Six quantum particles joined as a network of 7 bonds: bounds from springs

Six distinguishable particles of mass 1 move in the two-dimensional continuum at zero total momentum. They are bonded along 12, 13, 14, 15, 16, 34, 56, and H = Σpᵢ²/2mᵢ + Σ_bonds v(r), with ħ = 1. Bound the ground-state energy E for v = −1/r and v = r.

Bounds are rounded outwards (lower ones down, upper ones up), and the constants in their formulas in the safe direction. Percentages come from the printed numbers.

If the kinetic energy is at least Σap², with each p conjugate to its bond, then E is at least the sum of the lowest levels e(a) of ap² + v. The naive split divides each particle's 1/2m equally among its bonds. Any springs kr²/2 on the bonds give a split that wastes nothing: if their ground state has ⟨r²⟩ = D on a bond, then a = kD²/2 and p = Σₗ⟨rₗ·r⟩pₗ/⟨r²⟩ (optimized Hall–Post). In the tables D, a and e are rounded down in turn, and sums count each bond of a row. For k = 1 the normal modes' z = ω² solve (z − 1)²(z − 3)²(z − 6) = 0, and are 1, 1, 3, 3, 6, so Σω = ΣD ≈ 7.914.
bonds | naive a | D | a
12 | 1/10 + 1/2 = 3/5 | 1.289897 | 0.831917
13, 14, 15, 16 | 1/10 + 1/4 = 7/20 | 1.078573 | 0.581659
34, 56 | 1/4 + 1/4 = 1/2 | 1.154700 | 0.666666

For v = −1/r, scaling gives e(a) = −1/a. The best springs obey k ∝ 1/D^(3/2), solved by iteration (0.04 s) and rounded.
bond | naive e | e at k = 1 | tuned k | D | a | e
12 | −1.6667 | −1.2021 | 0.46 | 1.8458 | 0.7836 | −1.2762
13 (×4) | −2.8572 | −1.7193 | 1 | 1.0998 | 0.6047 | −1.6538
34 (×2) | −2.0000 | −1.5001 | 0.87 | 1.2082 | 0.6349 | −1.5751
Summing over bonds gives E ≥ −17.0955 (naive), −11.0795 (k = 1) and −11.0416 (tuned k). Parabolas α + 0.564 kr²/2 that touch v lie above it, so envelope theory gives Σα + Σω ≤ −8.2801 + 7.3508 × √0.564, and E ≤ −2.7596. A Gaussian with variances sD has ⟨H⟩ ≤ 1.8377/s − 7.9832/√s, so E ≤ −8.6700 at s = 0.212. Write it as exp(−ρ²/4s). Any function of this hyperradius ρ sees at most −0.73508∇² − 23.294/ρ in 10 dimensions, the operator that reproduces those terms, so E ≤ −9.1131. A sum of 50 Gaussians reaches −10.1791 (8.5 s).
Thus −11.0416 ≤ E ≤ −10.1791. Relative to the best upper bound, the three splits fall short by 68%, 8.8% and 8.5%, and the envelope misses by 73%. Tuning the springs closes 4% of the gap left at k = 1.

For v = r, scaling gives e(a) ≥ 1.73721 a^(1/3). The best springs obey k ∝ 1/√D, solved by iteration (0.04 s) and rounded.
bond | naive e | e at k = 1 | tuned k | D | a | e
12 | 1.465 | 1.63385 | 0.89 | 1.361251 | 0.824586 | 1.62903
13 (×4) | 1.224 | 1.45013 | 1 | 1.083884 | 0.587402 | 1.45489
34 (×2) | 1.378 | 1.51759 | 0.96 | 1.170411 | 0.657533 | 1.51063
Summing over bonds gives E ≥ 9.117 (naive), 10.46955 (k = 1) and 10.46985 (tuned k). Parabolas α + 0.949 kr²/2 that touch v lie above it, so envelope theory gives Σα + Σω ≤ 3.798 + 7.795 × √0.949, and E ≤ 11.392. A Gaussian with variances sD has ⟨H⟩ ≤ 1.9486/s + 9.3934 √s, so E ≤ 10.509 at s = 0.556. Functions of its hyperradius see at most −0.77944∇² + 3.0456 ρ in 10 dimensions, so E ≤ 10.498. A sum of 50 Gaussians reaches 10.482 (13 s).
Thus 10.46985 ≤ E ≤ 10.482. Relative to the best upper bound, the three splits fall short by 13%, 0.12% and 0.12%, and the envelope misses by 8.7%. Tuning the springs closes 2% of the gap left at k = 1.